Gap of a valence-bond solid of spins 5/2, 2 and 7/2

An infinite chain repeats the sites A, B, C, of spins 5/2, 2, 7/2. H = Σhᵢ has P(9/2) on AB, P(7/2) + (1/2)P(9/2) + (1/3)P(11/2) on BC and P(3) + (1/2)P(4) + (1/3)P(5) + (1/4)P(6) on CA, where P(J) projects two neighbours on total spin J. Bound the bulk gap Δ.

All bounds are rounded outwards (lower ones down, upper ones up). The percentage width comes from the printed bounds, as does the percentage after “at least”, which is rounded down.

The ground state Ω has n = 1, 3, 4 spin-½ singlets on AB, BC, CA, which caps J at 7/2, 5/2, 2, and is unique by the AKLT argument. With x = Sᵢ·Sᵢ₊₁:
AB: J = 1/2, 3/2, 5/2, 7/2, 9/2 has x = −7, −11/2, −3, 1/2, 5, so h = (x + 7)(2x + 11)(x + 3)(2x − 1)/18144
BC: J = 3/2, 5/2, 7/2, 9/2, 11/2 has x = −9, −13/2, −3, 3/2, 7, so h = (x + 9)(2x + 13)(422x² − 3987x + 8001)/997920
CA: J = 1, 2, 3, 4, 5, 6 has x = −45/4, −37/4, −25/4, −9/4, 11/4, 35/4

Upper bounds. The single mode ΣuᵢSᵢᶻΩ is orthogonal to Ω. Sᵢᶻ raises a bond's total spin J by at most 1, so the bond costs K|uᵢ − uᵢ₊₁|², with K the product of the top J's probability, the mean squared matrix element and the first penalty. Correlations are ⟨SᵢᶻSⱼᶻ⟩ = (Sᵢ+1)(Sⱼ+1)/3 times −n/(n+2) for each bond between.
bond | J: probability | squared element | K | −n/(n+2)
AB | 1/2: 4/25, 3/2: 7/25, 5/2: 8/25, 7/2: 6/25 | 7/2 → 9/2: 25/54 | 1/9 | −1/3
BC | 3/2: 16/25, 5/2: 9/25 | 5/2 → 7/2: 25/21 | 3/7 | −3/5
CA | 1: 5/8, 2: 3/8 | 2 → 3: 16/9 | 2/3 | −2/3
For uᵢ = (−1)ⁱ a cell has energy 304/63 and squared norm 512/13, so Δ ≤ 247/2016. Multiplying uᵢ by 4, 5, 1 on A, B, C changes these to 863/21 and 18217/52, so Δ ≤ 0.118. Optimizing a plane wave that alters Ω's matrix-product tensors on 1, 2 sites (27, 136 parameters, 0.09 s) gives Δ ≤ 0.118, 0.0875 at a phase per cell of π. On 1 site, waves with Sᶻ = 0, 1, 2 give 0.118, 0.118, 0.275.

On three sites the penalized spins of the two bonds overlap by 6j symbols. The lowest sectors of h₁ + h₂ with several states in which both bonds can be penalized:
sites | total spin | bond spins | overlaps | least nonzero level
ABC | 3 | 9/2 × 7/2,9/2,11/2 | [[2√22/21,10√11/231,√77/462]] | 116424E⁴ − 329868E³ + 305422E² − 114847E + 15125 = 0, E = 0.3329
ABC | 4 | 9/2 × 7/2,9/2,11/2 | [[2√390/63,10√429/693,√165/198]] | 349272E⁴ − 989604E³ + 836234E² − 271549E + 29887 = 0, E = 0.2613
ABC | 5 | 9/2 × 7/2,9/2,11/2 | [[√910/42,5√11/33,√110/66]] | 4158E⁴ − 11781E³ + 9076E² − 2311E + 143 = 0, E = 0.09022
ABC | 6 | 9/2 × 7/2,9/2,11/2 | [[√14/6,5√22/33,√462/66]] | 594E³ − 1683E² + 1281E − 269 = 0, E = 0.3543
BCA | 2 | 7/2,9/2 × 3,4 | [[√210/21,√66/21], [√231/42,√15/42]] | 16464E⁴ − 49392E³ + 43323E² − 13321E + 990 = 0, E = 0.1074
BCA | 3 | 7/2,9/2,11/2 × 3,4,5 | [[√7/14,11√165/210,√110/35], [5√14/28,89√330/4620,4√55/385], [√2/6,√(3/770),1/√13860]] | 0.2893
BCA | 4 | 7/2,9/2,11/2 × 3,4,5,6 | [[−11√1155/630,47√33/770,31√42/315,2√2145/495], [17√42/252,183√30/1540,29√1155/3465,√78/198], [√2730/90,3√78/110,√3003/990,√30/990]] | 0.2536
BCA | 5 | 7/2,9/2,11/2 × 3,4,5,6 | [[√70/35,−31√462/1155,3√182/70,√(91/330)], [−√143/22,13√195/330,9√55/110,7√3/66], [7√1430/330,7√78/110,7√22/165,√30/165]] | 0.2820
CAB | 4 | 3,4,5,6 × 9/2 | [[√2002/63], [√1430/77], [√455/126], [√22/198]] | 0.09851
CAB | 5 | 3,4,5,6 × 9/2 | [[√13/6], [√2145/66], [√5/6], [√33/66]] | 4752E⁴ − 14652E³ + 13715E² − 4797E + 553 = 0, E = 0.2515
CAB | 6 | 4,5,6 × 9/2 | [[√2310/66], [√15/6], [√231/66]] | 3168E³ − 6600E² + 3298E − 465 = 0, E = 0.2562
CAB | 7 | 5,6 × 9/2 | [[2√15/9], [√21/9]] | 324E² − 513E + 115 = 0, E = (57 − √1409)/72
Over all sectors, listed or not, the nonzero levels are at least 0.0902 on ABC; 0.1074 on BCA; 0.0985 on CAB. As H² ≥ Σ(hᵢ + hᵢ₊₁)² − Σhᵢ², and h² is at most its largest weight times h, H² ≥ γH holds with γ, set by AB, equal to 0.0985 + 0.0902 − 1, which is not positive.

Lower bounds. Let εₘ be the least nonzero level of m consecutive terms with open ends. Terms more than 1 apart commute, so their products are ≥ 0, and ‖h‖ ≤ 1. Squaring the block and adding its translates, as Knabe did, then gives Δ ≥ (mεₘ − 1)/(m − 1), which no length below makes positive. More flexibly, a semidefinite program makes Σᵢⱼhᵢhⱼ/(m − |i − j|) − γΣhᵢ/m + Y⊗1 − 1⊗Y ≥ 0 on the block, where Y acts on the excited states of m − 1 terms, within each total spin. Over all translates Y cancels and only distant products are missing, so H² ≥ γH and Δ ≥ γ.
m | largest matrix | εₘ ≥ | its total spin and sites | unknowns in Y | γ | seconds
2 | 5 | 0.0902 | 5, ABC | 8 | fails (≈ −0.65) | 0.09
3 | 27 | 0.0897 | 2, BCAB | 166 | fails (≈ −0.048) | 0.5
4 | 140 | 0.0840 | 9/2, ABCAB | 4401 | 0.0635 | 25

What mattered at m = 4. Each version of that inequality is limited by a worst block state (uncertified), whose products at distance 0, 1, … add up to about the best γ, in units of its energy. With Y = 0 it has 13, 36, 38, 13% of its energy on successive terms, whereas Y forces equal shares, on average over where the block starts.
version | % of its energy in the leading parts of h | products by distance | γ
Y = 0 | CA(3): 29, BC(7/2): 29, AB(9/2): 26, CA(4): 8, the rest: 8 | 0.918, −1.202, 0.155, 0.004 | none
no products beyond distance 1 | AB(9/2): 29, BC(7/2): 27, CA(3): 26, CA(4): 9, the rest: 9 | 0.910, −1.131 | none
full | CA(3): 30, BC(7/2): 30, AB(9/2): 27, CA(4): 7, the rest: 6 | 0.9331, −1.0180, 0.1401, 0.0084 | 0.0635

So 0.0635 ≤ Δ ≤ 0.0875, a width of 27% of the upper bound. The bound from the best explicit u above is too high by at least 34%.